Lowest level of an octomino with free and hard walls

A B ·
C D E
F G H

In the union of these 8 unit squares, a particle has the energy ∫|∇ψ|² + ∮αψ², so that ∂ψ/∂n + αψ = 0 on the boundary. Here α = ∞ (hard, ψ = 0) along the left of ACF; and α = 0 (free, or Neumann) on every other wall. Bound the lowest eigenvalue λ, in the continuum. How does λ respond to a change of one wall?

Bounds are rounded outwards (lower ones down, upper ones up). Gaps come from the printed bounds.

Along a straight run of squares, the energy per unit probability is at least the lowest level of an interval with the same length and end coefficients.

direction | runs | length | α at the ends | level ≥
along x | AB | 2 | 0, ∞ | 0.6168
along x | CDE, FGH | 3 | 0, ∞ | 0.2741
along y | ACF, BDG | 3 | 0, 0 | 0
along y | EH | 2 | 0, 0 | 0

No square's two runs are cheaper than C's, so slicing gives λ ≥ 0.2741.

From above, try a piecewise bilinear ψ with these corner values:

 0  8 11  ·
 0  8 14 18
 0  9 16 19
 0  9 16 19

Summed over A to H, ∫|∇ψ|² = (384 + 144 + 436 + 268 + 88 + 486 + 294 + 54)/6 = 359 and ∫ψ² = (768 + 3852 + 868 + 5104 + 10144 + 972 + 5772 + 11052)/36 = 3211/3. So λ ≤ 1077/3211 ≤ 0.3355.

Hersch's method gives each shared edge its own number p, and adds p∫ψ² over that edge to the energy on one side and −p∫ψ² on the other, which changes nothing in total. Each square then separates into intervals with these Robin coefficients at their ends (α at walls), and λ is at least the lowest square's level. The table gives each interval's two coefficients and its ground state, with rounded constants and coordinates measured within the square, and adds up the exact levels, each rounded down.

square | x ends: ground state | y ends: ground state | level ≥
A | (∞, −0.847): sin(0.667x) | (−0.119, 0): cosh(0.352(1−y)) | 0.4452 − 0.1239 = 0.3213
B | (0.847, 0): cos(0.809(1−x)) | (−0.301, 0): cosh(0.578(1−y)) | 0.6538 − 0.3338 = 0.3200
C | (∞, −0.892): sin(0.563x) | (−0.103, 0.119): sin(0.0610(1−y) + 0.47) | 0.3170 + 0.0037 = 0.3207
D | (0.892, −0.406): sin(0.326x + 0.35) | (−0.054, 0.301): cos(0.461y + 0.12) | 0.1064 + 0.2129 = 0.3193
E | (0.406, 0): cos(0.597(1−x)) | (−0.037, 0): cosh(0.194(1−y)) | 0.3565 − 0.0375 = 0.3190
F | (∞, −0.925): sin(0.471x) | (0, 0.103): cos(0.316y) | 0.2216 + 0.0995 = 0.3211
G | (0.925, −0.313): sin(0.517x + 0.51) | (0, 0.054): cos(0.230y) | 0.2670 + 0.0530 = 0.3200
H | (0.313, 0): cos(0.532(1−x)) | (0, 0.037): cos(0.191y) | 0.2829 + 0.0365 = 0.3194

Hence λ ≥ 0.3190, set by E. Subdividing tightens this. Each row below uses the optimal p on its grid for the lower bound, and Rayleigh–Ritz with piecewise biquadratic functions for the upper one. Graded parts grow as 1:3:5:… from both ends.

parts per side | numbers p | functions | lower | upper | gap/upper | time
1 | 10 | 38 | 0.3196 | 0.3226 | 0.93% | 10 ms
2 equal | 52 | 140 | 0.3208 | 0.3222 | 0.43% | 20 ms
4 graded | 232 | 536 | 0.32156 | 0.32194 | 0.12% | 30 ms
8 graded | 976 | 2096 | 0.321797 | 0.321895 | 0.030% | 0.1 s
16 graded | 4000 | 8288 | 0.321863 | 0.321889 | 0.0081% | 0.4 s

With a single wall changed, the same two methods give these enclosures of λ, for five of the six walls.

wall | α | lower | upper
top of E | 0 → ∞ | 0.7413 | 0.7502
bottom of FGH | 0 → ∞ | 0.8041 | 0.8043
right of B | 0 → ∞ | 0.504 | 0.518
top of AB | 0 → ∞ | 0.4051 | 0.4054
right of EH | 0 → ∞ | 0.9335 | 0.9337